Bounds on the addition energy of an open chain of 8 sites in the extended Hubbard model

The eight sites have one orbital each, and the seven bonds are 1–2–…–8. The Hamiltonian is H = −t Σ hᵢⱼ + U Σ nᵢ↑nᵢ↓ + V Σ (nᵢ − 1)(nⱼ − 1), where hᵢⱼ = Σσ (c†ᵢσ cⱼσ + h.c.) hops along a bond. Here t = 1, U = 2 and V = 1 on the bonds, so energies are in units of t.

E(N) is the lowest energy of this finite lattice model with N electrons and any spin. We bound Δ = E(5) + E(3) − 2E(4).

Bounds are rounded outwards (lower ones down, upper ones up). Differences and percentages come from the printed numbers.

The one-electron levels are ±1.8794, ±1.5321, ±1 and ±0.3473, so four free electrons close a shell below a gap of 0.5321. Site by site, the frontier orbitals are (0.30, 0.46, 0.41, 0.16, −0.16, −0.41, −0.46, −0.30) at −1.5321 and (0.41, 0.41, 0, −0.41, −0.41, 0, 0.41, 0.41) at −1. The interaction alone is least for occupations such as 01010100, 10101010 and 11101010, with 3, 4 and 5 electrons.

energy | N = 3 | N = 4 | N = 5 | second difference
free electrons | −5.2909 | −6.8230 | −7.8230 | 0.5321
least interaction energy | 1 | 0 | 0 | 1
best determinant found (upper bounds) | −3.003 | −5.181 | −6.726 | 0.633
numerical eigenvector (upper bounds) | −3.138 | −5.439 | −6.931 | 0.809

The numerical eigenvectors have spins 1/2, 0 and 1/2. To prove Δ > 0, lower bounds on E(3) and E(5) must add up to more than 2×(−5.439) = −10.878. For each N we minimize ⟨H⟩ over moments for which ⟨A†B⟩ is a positive semidefinite matrix and ⟨A†(Σnᵢ − N)⟩ = 0, averaging over the symmetry (1↔8, 2↔7, 3↔6, 4↔5), and verify the dual solution in interval arithmetic. For N = 3 and 5 every multiplet has a member with total Sᶻ = ½, so that is fixed too. Operators that lead to an impossible sector are set to annihilate the state. Rung 0 draws A and B from 1, cᵢσ, nᵢ, nᵢ↑nᵢ↓, cᵢ↑cᵢ↓ and the spins Sᵢ, and each later rung adds a family, all together with adjoints, spin-rotated images and i ↔ j.

rung | added | most moments | seconds | E(3) ≥ | E(4) ≥ | E(5) ≥ | Δ ≥ | Δ ≤
0 | – | 208 | 0.2 | −4.431 | −6.982 | −8.547 | −2.100 | 3.895
1 | nᵢ↓cᵢ↑ on the 8 sites | 296 | 0.3 | −4.406 | −6.927 | −8.480 | −2.008 | 3.785
2 | c†c and cc on all 28 pairs (the D, Q and G conditions) | 1796 | 18 | −3.140 | −5.460 | −6.958 | 0.780 | 0.851
3 | Sᶻᵢcⱼ↑ + S⁻ᵢcⱼ↓ on the 7 bonds | 1964 | 18 | −3.140 | −5.460 | −6.958 | 0.780 | 0.851
4 | nᵢcⱼ↑ on the 7 bonds | 2270 | 20 | −3.140 | −5.460 | −6.958 | 0.780 | 0.851
5 | c†ⱼ↓cᵢ↑cᵢ↓ on the 7 bonds | 2690 | 29 | −3.140 | −5.460 | −6.957 | 0.781 | 0.851
6 | Sᶻᵢcₖ↑ + S⁻ᵢcₖ↓ on the 6 pairs i, k two bonds apart | 3140 | 37 | −3.140 | −5.456 | −6.955 | 0.783 | 0.843

Rung 2 is the first to prove Δ > 0. By the last, four electrons are favoured over both 3 and 5 for every chemical potential between −5.439 + 3.140 = −2.299 and −6.955 + 5.439 = −1.516. From rung 2 on, the interaction provably widens the free gap of 0.5321. Rung 2 shows that the determinants' 0.633 is too low. The last brackets on the three energies are 0.002, 0.017 and 0.024 wide, which makes that on Δ 0.060 wide, or 7.4% of the trial states' |Δ|.

Rung 5 gives these bounds when it is told less about the sector.

rung 5 with | E(3) ≥ | E(4) ≥ | E(5) ≥ | Δ ≥ | Δ ≤
no condition on Sᶻ | −3.161 | −5.460 | −6.984 | 0.733 | 0.851
only ⟨Σnᵢ⟩ = N | −3.163 | −5.462 | −6.984 | 0.731 | 0.855

These are some of the last rung's uncertified moments, with the symmetry-averaged trial states' in brackets.

moment | N = 3 | N = 4 | N = 5
⟨n₁⟩ | 0.111 (0.111) | 0.206 (0.205) | 0.362 (0.360)
⟨n₂⟩ | 0.501 (0.501) | 0.677 (0.679) | 0.831 (0.836)
⟨n₃⟩ | 0.450 (0.450) | 0.604 (0.609) | 0.644 (0.644)
⟨n₄⟩ | 0.438 (0.438) | 0.513 (0.507) | 0.663 (0.660)
Σ⟨nᵢ↑nᵢ↓⟩ | 0.123 (0.123) | 0.335 (0.344) | 0.594 (0.610)

Around other electron numbers, rung 4 gives:

N | E(N) ≥ | E(N) ≤ | Δ ≥ | trial Δ | Δ ≤
2 | −0.304 | −0.303 | – | – | –
3 | −3.140 | −3.138 | 0.512 | 0.534 | 0.538
4 | −5.460 | −5.439 | 0.780 | 0.809 | 0.851
5 | −6.958 | −6.931 | 0.394 | 0.456 | 0.510
6 | −8.008 | −7.967 | 0.955 | 1.027 | 1.109
7 | −8.021 | −7.976 | 0.343 | 0.419 | 0.509
8 | −7.601 | −7.566 | – | – | –